Critical couplings of the finite-range well 3 − r², from Birman–Schwinger traces

In the continuum in three dimensions, H = −∇² − g v(r) (ħ = 1, mass ½), with v(r) = 3 − r² for r < 1 and v = 0 beyond. Bound states with ℓ = 3 appear at couplings g₁ < g₂ < …. Bound the first two from the sums Tₙ = Σⱼ gⱼ⁻ⁿ, then repeat for ℓ = 4 and for ℓ = 5.

Bounds are rounded outwards (lower ones down, upper ones up). Percentages come from the printed numbers.

At zero energy the radial function is r³f, with f″ + 8f′/r = −g v f and f(0) = 1. It joins 1/r⁴ at r = 1 when the Jost function D(g) = f(1) + f′(1)/7 vanishes. In f = Σ(−g)ⁿfₙ, with f₀ = 1, the step from v fₙ to fₙ₊₁ turns r^p into r^(p+2)/((p + 2)(p + 9)). With D = Σ(−g)ⁿdₙ, so that dₙ₊₁ = ∫₀¹ r v fₙ dr/7:

v f₀ = 3 − r²
f₁ = r²/6 − r⁴/44
d₁ = 3/14 − 1/28 = 5/28 ≈ 0.1785714
v f₁ = r²/2 − 31r⁴/132 + r⁶/44
f₂ = r⁴/88 − 31r⁶/10296 + r⁸/5280
d₂ = 1/56 − 31/5544 + 1/2464 = 281/22176 ≈ 0.01267136
v f₂ = 3r⁴/88 − 35r⁶/1716 + 67r⁸/18720 − r¹⁰/5280
f₃ = r⁶/2288 − 7r⁸/41184 + 67r¹⁰/3182400 − r¹²/1203840
d₃ = 1/1232 − 5/13728 + 67/1310400 − 1/443520 = 14309/28828800 ≈ 0.0004963439
d₄ ≈ 0.00001242845, d₅ ≈ 2.168007×10⁻⁷, d₆ ≈ 2.789902×10⁻⁹

Decimals are shown rounded, and later steps use unrounded values. D is the determinant Π(1 − g/gⱼ) of a positive kernel, so T₁ = d₁, T₂ = d₁T₁ − 2d₂, and so on by Newton's identities:

T₂ = 25/784 − 281/11088 = 127/19404 ≈ 0.006545042
T₃ = 635/543312 − 1405/620928 + 14309/9609600 = 5813/14714700 ≈ 0.0003950471
T₄ ≈ 0.000070544130 − 0.000082934563 + 0.000088632845 − 0.000049713794 ≈ 0.00002652862
T₅ ≈ 1.844700×10⁻⁶, T₆ ≈ 1.299666×10⁻⁷

Positivity means Tₙ^(−1/n) < g₁ < Tₙ₋₁/Tₙ. By Bonferroni's inequalities, the first zero of D cut off at order n is a lower bound for odd n and an upper one for even n. A validated node count gives 14.0659 < g₁ < 14.0660, and brackets give each printed bound's relative error, from the middle of that interval.

n | Tₙ^(−1/n) | Tₙ₋₁/Tₙ | zero at order n
1 | 5.6 (60%) | none | 5.6 (60%)
2 | 12.3 (13%) | 27.3 (94%) | none
3 | 13.62 (3.2%) | 16.6 (18%) | 9.7 (31%)
4 | 13.93 (0.97%) | 14.90 (5.9%) | none
5 | 14.022 (0.31%) | 14.39 (2.3%) | 13.18 (6.3%)
6 | 14.050 (0.11%) | 14.20 (0.95%) | 14.32 (1.8%)

Four traces also define a 2×2 Ritz problem, (T₁ − gT₂)(T₃ − gT₄) = (T₂ − gT₃)², or g² − 122.4709g + 1577.041 = 0. Its roots G₁ ≈ 14.6228 and G₂ ≈ 107.85 give g₁ ≤ 14.63, 1.5 times closer than T₃/T₄, and g₂ ≤ 107.9. Taking G₂⁻⁴ ≈ 7.39×10⁻⁹ out of T₄ raises that trace's bound from 13.93385 to g₁ ≥ 13.93482, which removes 0.73% of its error. Taking G₁⁻³ ≈ 0.00031982 out of T₃ gives g₂ ≥ 23.6, which is 28% below the node count's g₂ ≈ 32.651.

For ℓ = 4, the divisor is (p + 2)(p + 11) and D = f(1) + f′(1)/9:
v f₀ = 3 − r²
f₁ = 3r²/22 − r⁴/52
d₁ = 1/6 − 1/36 = 5/36 ≈ 0.1388889
v f₁ = 9r²/22 − 111r⁴/572 + r⁶/52
f₂ = 9r⁴/1144 − 37r⁶/17160 + r⁸/7072
d₂ = 1/88 − 37/10296 + 1/3744 = 331/41184 ≈ 0.008037102
d₃ = 55727/210038400, d₄ ≈ 5.735190×10⁻⁶
T₂ = 25/1296 − 331/20592 = 149/46332 ≈ 0.003215920
T₃ = 745/1667952 − 1655/1482624 + 55727/70012800 = 22391/177219900 ≈ 0.0001263459
T₄ ≈ 0.00001754803558 − 0.00002584667544 + 0.00003684974324 − 0.00002294075891 ≈ 5.610344×10⁻⁶
Then g² − 179.3510g + 3465.801 = 0, so 20.54 ≤ g₁ ≤ 22.1 and, from T₃, 31.2 ≤ g₂ ≤ 158.

For ℓ = 5, the divisor is (p + 2)(p + 13) and D = f(1) + f′(1)/11:
v f₀ = 3 − r²
f₁ = 3r²/26 − r⁴/60
d₁ = 3/22 − 1/44 = 5/44 ≈ 0.1136364
v f₁ = 9r²/26 − 43r⁴/260 + r⁶/60
f₂ = 3r⁴/520 − 43r⁶/26520 + r⁸/9120
d₂ = 9/1144 − 43/17160 + 1/5280 = 127/22880 ≈ 0.005550699
d₃ = 210581/1330243200, d₄ ≈ 3.009426×10⁻⁶
T₂ = 25/1936 − 127/11440 = 57/31460 ≈ 0.001811825
T₃ = 57/276848 − 127/201344 + 210581/443414400 = 83893/1676660700 ≈ 0.00005003576
T₄ ≈ 5.685882×10⁻⁶ − 0.000010056893 + 0.000017988935 − 0.000012037705 ≈ 1.580219×10⁻⁶
Then g² − 247.3262g + 6684.724 = 0, so 28.20 ≤ g₁ ≤ 30.9 and, from T₃, 39.6 ≤ g₂ ≤ 217.

In these two cases node counts give g₁ ≈ 20.862 and 28.820, and g₂ ≈ 43.220 and 55.002, so g₂/g₁ goes from 2.32 to 2.07 and 1.91. Bargmann's 1/T₁ now falls short of g₁ by 65% and 69%, and T₂^(−1/2) by 15% and 18%. These intervals don't order the second ℓ = 3 level and the first ℓ = 5 level, which the node count puts at g ≈ 32.651 and 28.820.